Certifying the spin gap of a C₁₂H₁₂ non-Kekulé diradical with one square in the Hubbard model

The molecule is C₁₂H₁₂, with the SMILES [CH2]C=CC1=CC(C=CC([CH2])=C)=C1. Its 12 carbons, numbered in that order, have one π orbital each, and the 12 bonds are 1–2–…–10, 4–12, 6–12 and 9–11. The Hamiltonian is H = −t Σ hᵢⱼ + U Σ nᵢ↑nᵢ↓, where hᵢⱼ = Σσ (c†ᵢσ cⱼσ + h.c.) hops along a bond. Here t = 1 and U = 2, so energies are in units of t.

For 12 π electrons in this finite lattice model, E(S) is the lowest energy with total spin S. Which spin lies lowest, and by how much?

Bounds are rounded outwards (lower ones down, upper ones up). Gaps and ratios come from the rounded numbers.

The Hückel levels are ±2.309, ±1.856, ±1.484, ±0.955, ±0.329 and 0 (twice), so 12 free electrons leave an open shell, with two in the two orbitals at 0. That level is spanned by |10⟩ − |11⟩ and |5⟩ − |12⟩, which share no atom. Atoms 1, 3, 5, 7, 9 and 12 form one sublattice, against six in the other, so Lieb's theorem gives S = 0, but not the size of the gap. The table has the first four of the seven possible spins.

S | multiplets | free electrons | E(S) ≤ (Lanczos vector)
0 | 226,512 | −13.87 | −9.3099
1 | 382,239 | −13.87 | −9.2901
2 | 196,625 | −13.21 | −8.8971
3 | 44,044 | −11.30 | −7.5979

The trial states suggest Δ = E(1) − E(0) ≈ 0.0198, but a positive lower bound on Δ needs a lower bound on E(1) above −9.3099. We minimize ⟨H⟩ over moments for which ⟨A†B⟩ is a positive semidefinite matrix, and verify the dual solution in interval arithmetic. The sector enters as ⟨A†Z⟩ = 0 for Z = Σnᵢ − 12 and the total Sᶻ − S and S⁺, which annihilate a multiplet's top state. Moments are averaged over particle–hole conjugation and the four permutations of the atoms that preserve H. Rung 0 draws A and B from 1, cᵢσ, nᵢ, nᵢ↑nᵢ↓, cᵢ↑cᵢ↓ and the spins Sᵢ, and each later rung adds a family, all together with adjoints, spin-rotated images and i ↔ j.

rung | added | moments | seconds | E(0) ≥ | E(1) ≥ | Δ ≥ | Δ ≤
0 | – | 223 and 394 | 0.3 | −13.8669 | −13.8669 | −4.5570 | 4.5768
1 | nᵢ↓cᵢ↑ on the 12 atoms | 290 and 533 | 0.6 | −10.0550 | −9.8942 | −0.5843 | 0.7649
2 | Sᶻᵢcⱼ↑ + S⁻ᵢcⱼ↓ on the 12 bonds | 509 and 1001 | 2.1 | −9.6033 | −9.5425 | −0.2326 | 0.3132
3 | Sᶻᵢcₖ↑ + S⁻ᵢcₖ↓ on the 13 pairs i, k two bonds apart | 870 and 1767 | 7.0 | −9.4409 | −9.4217 | −0.1118 | 0.1508
4 | nᵢcⱼ↑ on the 12 bonds | 1314 and 2702 | 23 | −9.4304 | −9.4097 | −0.0998 | 0.1403
5 | c†ᵢσ cⱼσ′ and cᵢσ cⱼσ′ on the 12 bonds | 1552 and 3251 | 33 | −9.4251 | −9.4044 | −0.0945 | 0.1350
6 | c†ⱼ↓cᵢ↑cᵢ↓ on the 12 bonds | 2101 and 4385 | 61 | −9.3961 | −9.3735 | −0.0636 | 0.1060

No rung proves Δ > 0: the last leaves 0.0834 between the bounds on E(1), which is 4.2 times the expected gap. The differences of each rung's two lower bounds, 0.1608, 0.0608, 0.0192, 0.0207, 0.0207 and 0.0226 from rung 1 on, are only estimates. At rung 3, a rotation-invariant mixture with only ⟨S²⟩ ≥ 2 has 870 moments and gives E(1) ≥ −9.4420, a loss of 0.0203. Keeping Sᶻ = 1 but dropping the condition on S⁺ gives −9.4218, a loss of 0.0001.

Some uncertified moments at rung 6, beside the symmetry-averaged trial states', are:

moment | S = 0, optimum | S = 0, trial | S = 1, optimum | S = 1, trial
⟨Sᶻ₁⟩ | 0.000 | 0.000 | 0.036 | 0.021
⟨Sᶻ₂⟩ | 0.000 | 0.000 | −0.010 | −0.009
⟨Sᶻ₃⟩ | 0.000 | 0.000 | 0.035 | 0.026
⟨Sᶻ₄⟩ | 0.000 | 0.000 | −0.024 | −0.029
⟨Sᶻ₅⟩ | 0.000 | 0.000 | 0.255 | 0.268
⟨Sᶻ₆⟩ | 0.000 | 0.000 | −0.028 | −0.040
⟨Sᶻ₇⟩ | 0.000 | 0.000 | −0.004 | −0.008
⟨Sᶻ₈⟩ | 0.000 | 0.000 | 0.013 | 0.003
⟨h₁₂⟩ | 1.524 | 1.567 | 1.521 | 1.568
⟨h₂₃⟩ | 0.985 | 0.942 | 0.986 | 0.941
⟨h₃₄⟩ | 1.291 | 1.336 | 1.286 | 1.339
⟨h₄₅⟩ | 0.815 | 0.789 | 0.817 | 0.789
⟨h₅₆⟩ | 0.957 | 0.982 | 0.958 | 0.990
⟨h₆₇⟩ | 0.978 | 0.938 | 0.968 | 0.912
⟨h₇₈⟩ | 1.409 | 1.454 | 1.414 | 1.474
⟨h₈₉⟩ | 0.860 | 0.820 | 0.846 | 0.793
electrons per orbital at −0.955 | 1.902 | 1.898 | 1.901 | 1.901
electrons per orbital at −0.329 | 1.703 | 1.773 | 1.699 | 1.790
electrons per orbital at 0.000 | 1.000 | 1.000 | 1.000 | 1.000
electrons per orbital at 0.329 | 0.297 | 0.227 | 0.301 | 0.210

For other values of U the first rungs give these lower bounds on Δ.

U | E(0) ≤ | E(1) ≤ | difference | rung 1 | rung 2 | rung 3
1 | −11.356 | −11.348 | 0.008 | −0.230 | −0.094 | −0.037
4 | −6.467 | −6.438 | 0.029 | −1.010 | −0.410 | −0.205
8 | −3.775 | −3.758 | 0.017 | −1.008 | −0.399 | −0.159
16 | −1.992 | −1.984 | 0.008 | −0.660 | −0.250 | −0.069